Bose–Hubbard model on the body-centred cubic lattice at fixed chemical potential: moment bootstrap

Each site of the infinite body-centred cubic lattice holds any number of bosons, n = b†b. A site has 8 neighbours.
H = −Σ_⟨ij⟩ (b_i†b_j + h.c.) + 10 Σ n_i(n_i − 1) − 19 Σ n_i.
Bound e, the lowest energy per site over all particle numbers.

Bounds and proved ranges are rounded outwards (lower ends down, upper ends up). Gaps come from the rounded bounds.

For a first lower bound, dropping (b_i − b_j)†(b_i − b_j) ≥ 0 from every bond leaves 10n(n − 1) − 27n on each site. For n = 0, 1, 2, … this convex function starts 0, −27, −34, −21, 12, so e ≥ −34.

Trial states give the upper bounds −25.85 from a mean-field product with ⟨n⟩ = 1.70 and |⟨b⟩| = 1.14; −25.89 from a product of clusters of 4 sites.

The bootstrap works with the moments of a large periodic lattice's ground state, which stays a ground state when averaged over the space group, complex conjugation and the global phase. Let 1 be a neighbour of site 0, and average over the choices. Then
e = −19⟨n⟩ + 10⟨b†²b²⟩ − 8⟨b₀†b₁⟩.
Minimizing this under constraints that the ground state obeys gives a lower bound. For any operators O, the matrix ⟨O†O′⟩ is positive (positivity), and ⟨[H, O]⟩ = 0 (stationarity). As no O can lower the energy, the matrix G(O, O′) = ½⟨O†[H, O′] + O′†[H, O]⟩ is positive too (stability). For example,
G(b, b) = 19⟨n⟩ − 20⟨b†²b²⟩ + 8⟨b₀†b₁⟩
G(b†, b†) = −19 + 21⟨n⟩ + 20⟨b†²b²⟩ − 8⟨b₀†b₁⟩
G(n, n) = 8⟨b₀†b₁⟩
G(b², b²) = 18⟨b†²b²⟩ − 40⟨b†³b³⟩ + 16⟨b₀†²b₀b₁⟩
G(b†b², b†b²) = −⟨b†²b²⟩ − 41⟨b†³b³⟩ − 20⟨b†⁴b⁴⟩ + 16⟨b₀†²b₀b₁⟩ + 8⟨b₀†³b₀²b₁⟩
G(b†², b†²) = −36 + 168⟨n⟩ + 222⟨b†²b²⟩ + 40⟨b†³b³⟩ − 32⟨b₀†b₁⟩ − 16⟨b₀†²b₀b₁⟩
G(b, b†b²) = −⟨b†²b²⟩ − 20⟨b†³b³⟩ + 8⟨b₀†²b₀b₁⟩

The first rung is positivity for the operators 1, b₀², b₀³, and b, b† and n on site 0 and its 8 neighbours. Later rungs add stationarity and stability, which grow with the moments in use, and these groups of operators with their adjoints (not counting any that the first rung has):
hops (16 operators): b_i†b_j, n_j on bonds at site 0
cubics (82 operators): b_i, n_i b_i, n_i b_j, b_i†b_j² on the hops' bonds
pairs (33 operators): b_i², b_i b_j there
quartics (49 operators): b_i†²b_i², b_i†²b_i b_j, n_i n_j there
integers: ⟨O†(n₀ − m)(n₀ − m − 1)O′⟩ is positive, for m = 0…3 and O of degree 2 or less
Each dual certificate is checked in interval arithmetic. Its residual is controlled by a priori bounds ⟨b†ᵏbᵏ⟩ ≤ 2.4, 3.2, 3.2, 2.2, … for k = 1, 2, …, which follow from G(bᵏ, bᵏ) ≥ 0.

Each row keeps the earlier constraints. Where there was a choice, the first column shows the gap that each candidate would leave, and the best was taken. Gaps to −25.89 are relative to the size of the best trial state's hopping energy, which is 10.4.
gap if added | added | moments | largest matrix | e ≥ | gap | seconds (other candidates excluded)
– | first rung | 11 | 10 | −34.23 | 80% | 0.04
– | stationarity and stability | 18 | 10 | −34.23 | 80% | 0.04
hops 16%, cubics 27%, pairs 80%, quartics 50%, integers 78% | hops | 87 | 26 | −27.59 | 16% | 0.1
cubics 11%, pairs 12%, quartics 8.1%, integers 16% | quartics | 215 | 75 | −26.73 | 8.1% | 0.6
cubics 6.9%, pairs 8.1%, integers 7.4% | cubics | 611 | 75 | −26.61 | 6.9% | 4
pairs 6.9%, integers 6.6% | integers | 611 | 75 | −26.58 | 6.6% | 5
– | pairs | 611 | 75 | −26.58 | 6.6% | 5
The last rung has 36 stationarity equations. Its gap is 13% without stability, 11%* without quartics, 9.3% without hops, 7.4% without cubics, 6.9% without integers, 6.7% without stationarity and still 6.6% without pairs. An asterisk means that the solver stalled short of the optimum, and the entry is the best that was certified with those constraints or some of them.

Some optimal moments of the first and last rungs follow. They are uncertified, and quantities at an optimum use their unrounded values. Extremizing a moment on the last rung, with the energy held below the best trial state's, proves a range for it. A dash marks a first-rung moment that isn't in e, or a range that wasn't calculated.
moment | first rung | last rung | proved range
⟨n⟩ | 1.85 | 1.72 | 1.55 to 1.85
⟨b†²b²⟩ | 1.57 | 1.67 | 1.28 to 1.99
⟨b₀†b₁⟩ | 1.85 | 1.34 | 1.12 to 1.44
⟨n₀n₁⟩ | – | 2.885 | –
⟨b†³b³⟩ | – | 0.667 | –
At the last optimum, G(b, b†b²)² ≤ G(b, b) G(b†b², b†b²) reads 0.710² ≤ 9.85 × 3.95. The density is strictly between 1 and 2, which excludes a Mott insulator of integer filling. In all, −26.58 ≤ e ≤ −25.89. Fitted to the last rung's moments, the operator A ≈ b₀ + 1.37n₀b₀ − 0.27 Σ_j b_j + 0.068n₀ Σ_j b_j − 0.15 Σ_j n_j b_j has ⟨A†A⟩ = 0.0056 before rounding, against 1.7 for its first term alone, so its square is a nearly tight constraint.

With stationarity, stability, hops, quartics and cubics added, at other chemical potentials:
coefficient of Σ n | e ≥ | trial state's e | ⟨n⟩
−9 | −12.13 | −11.58 | 1.01 to 1.33
−14 | −18.72 | −18.07 | 1.28 to 1.60
−24 | −35.78 | −35.03 | 1.81 to 2.10
−29 | −46.25 | −45.46 | 2.07 to 2.35